Enclosing the natural occupation numbers of p-xylylene

p-Xylylene, C₈H₈, is the planar ring C(CH₂)–CH–CH–C(CH₂)–CH–CH, numbered 1 to 6 in that order, with C7 on C1 and C8 on C4. The ring atoms lie on a circle in the yz plane, with z pointing from its centre to C1 and numbers increasing from +z towards +y, and outside bonds are radial (120° angles within substituents). Its bonds, and their symmetric copies, are C1–C2 = 1.46, C2–C3 = 1.36, C1–C7 = 1.36 and C–H = 1.09 Å. Ĥ is the Coulomb Hamiltonian of 8 π electrons (48 more are frozen) in 8 orbitals: π₁² π₂² π₃² π₄² of Hartree–Fock (RHF) in cc-pVDZ, and the 4 virtual π combinations closest to the STO-3G space. Its rounded integrals define a finite-basis problem, not the continuum one. Energies are in mEh, with totals counted from E(RHF) = −307.572 Eh. The Fock levels are π₁ −508 (17% each on C1 and C4), π₂ −406 (25% each on C1 and C4), π₃ −363, π₄ −267 (27% each on C7 and C8), π₅ 145 (25% each on C7 and C8), π₆ 267, π₇ 329 (27% each on C1 and C4) and π₈ 476 (18% each on C1 and C4). Percentages are uncertified weights of orbitals on atoms and, below, of vectors in excitations i → a of the RHF determinant (only the largest are listed).

ψ is the lowest of 480 ¹Ag states (in D₂h), and n₁ ≥ … ≥ n₈ are the eigenvalues of its spin-summed one-electron density matrix. Given sharp floors L under its energy and β under the next level, bound them from the energies E and occupations of trial states φ: configuration interaction truncated by excitation rank. Bounds are rounded outwards. Widths are taken from the printed bounds; other table entries, intermediate steps and diagnostics use unrounded values.

As an exception, sums of occupations come from their rounded bounds. The margin (±) from Weyl's inequality is rounded up.

The second ¹Ag level (30% π₄² → π₅²), rounded down, is β = 153. A verified Cholesky factorization of Ĥ − β plus a rank-one term proves that only ψ lies below it (this step needs the whole matrix, and is not timed below). A converged Temple bound gives L ≈ −101.814. By Eckart, the angle between φ and ψ has sin²θ ≤ (E − L)/(β − L). Half of any orbital's occupation is a probability, sin²α, and no measurement separates two states by more than their angle, so α moves by at most θ. By min–max this holds for each n_k.

CISD lies 9.1460 above L, so θ ≤ arcsin √(9.1460/254.814) ≈ 0.1907. Its n₅ = 0.1037 has α = 0.2297, so ψ's lies between 2 sin²(0.2297 − θ) and 2 sin²(0.2297 + θ), in [0.003, 0.333]. Its n₄ = 1.9040 has α = 1.3499, so ψ's lies between 2 sin²(1.3499 − θ) and 2 sin²(1.3499 + θ), in [1.679, 1.999]. Weyl's inequality with the trace distance gives only n₅ = 0.1037 ± 0.379, which does not even prove it positive. The last column divides by the uncertified true n₅ = 0.134.
φ | dimension | ms to find φ | E − L | θ ≤ | true θ (uncertified) | n₄ of φ | of ψ | n₅ of φ | of ψ | width/n₅
RHF | 1 | <0.1 | 102 | 0.685 | 0.39 | 2 | [1.200, 2] | 0 | [0, 0.800] | 6.0
CISD | 49 | 0.3 | 9.15 | 0.191 | 0.093 | 1.9040 | [1.679, 1.999] | 0.1037 | [0.003, 0.333] | 2.5
CISDT | 153 | 2 | 8.32 | 0.182 | 0.087 | 1.9012 | [1.688, 1.997] | 0.1067 | [0.005, 0.325] | 2.4
CISDTQ | 327 | 5 | 0.312 | 0.0351 | 0.013 | 1.8767 | [1.840, 1.909] | 0.1324 | [0.099, 0.170] | 0.53
CISDTQ5 | 431 | 9 | 0.246 | 0.0311 | 0.011 | 1.8765 | [1.844, 1.905] | 0.1326 | [0.103, 0.166] | 0.47
CISDTQ56 | 475 | 11 | 0.00293 | 0.00339 | 0.0010 | 1.8754 | [1.8720, 1.8787] | 0.1338 | [0.1303, 0.1372] | 0.051

With CISDTQ56's θ ≤ 0.00339:
occupation | φ's natural orbital | in φ | α | in ψ
n₁ | 100% π₁ | 1.9570 | 1.4237 | [1.9550, 1.9590]
n₂ | 100% π₂ | 1.9384 | 1.3944 | [1.9360, 1.9408]
n₃ | 100% π₃ | 1.9279 | 1.3798 | [1.9253, 1.9305]
n₄ | 100% π₄ | 1.8754 | 1.3185 | [1.8720, 1.8787]
n₅ | 100% π₅ | 0.1338 | 0.2616 | [0.1303, 0.1372]
n₆ | 100% π₆ | 0.0715 | 0.1902 | [0.0689, 0.0741]
n₇ | 100% π₇ | 0.0588 | 0.1723 | [0.0565, 0.0612]
n₈ | 100% π₈ | 0.0372 | 0.1369 | [0.0354, 0.0392]

The weak occupations, from n₅ on, add up to [0.291, 0.312], while 8 less the others gives [0.291, 0.312]. Between 0.02 and 1.98, a common rule for choosing active orbitals, lie n₁ to n₈, and provably no others. Lowering L by 0.1 would widen n₅ to [0.114, 0.155], by 1 to [0.078, 0.203] and by 10 to [0.008, 0.390].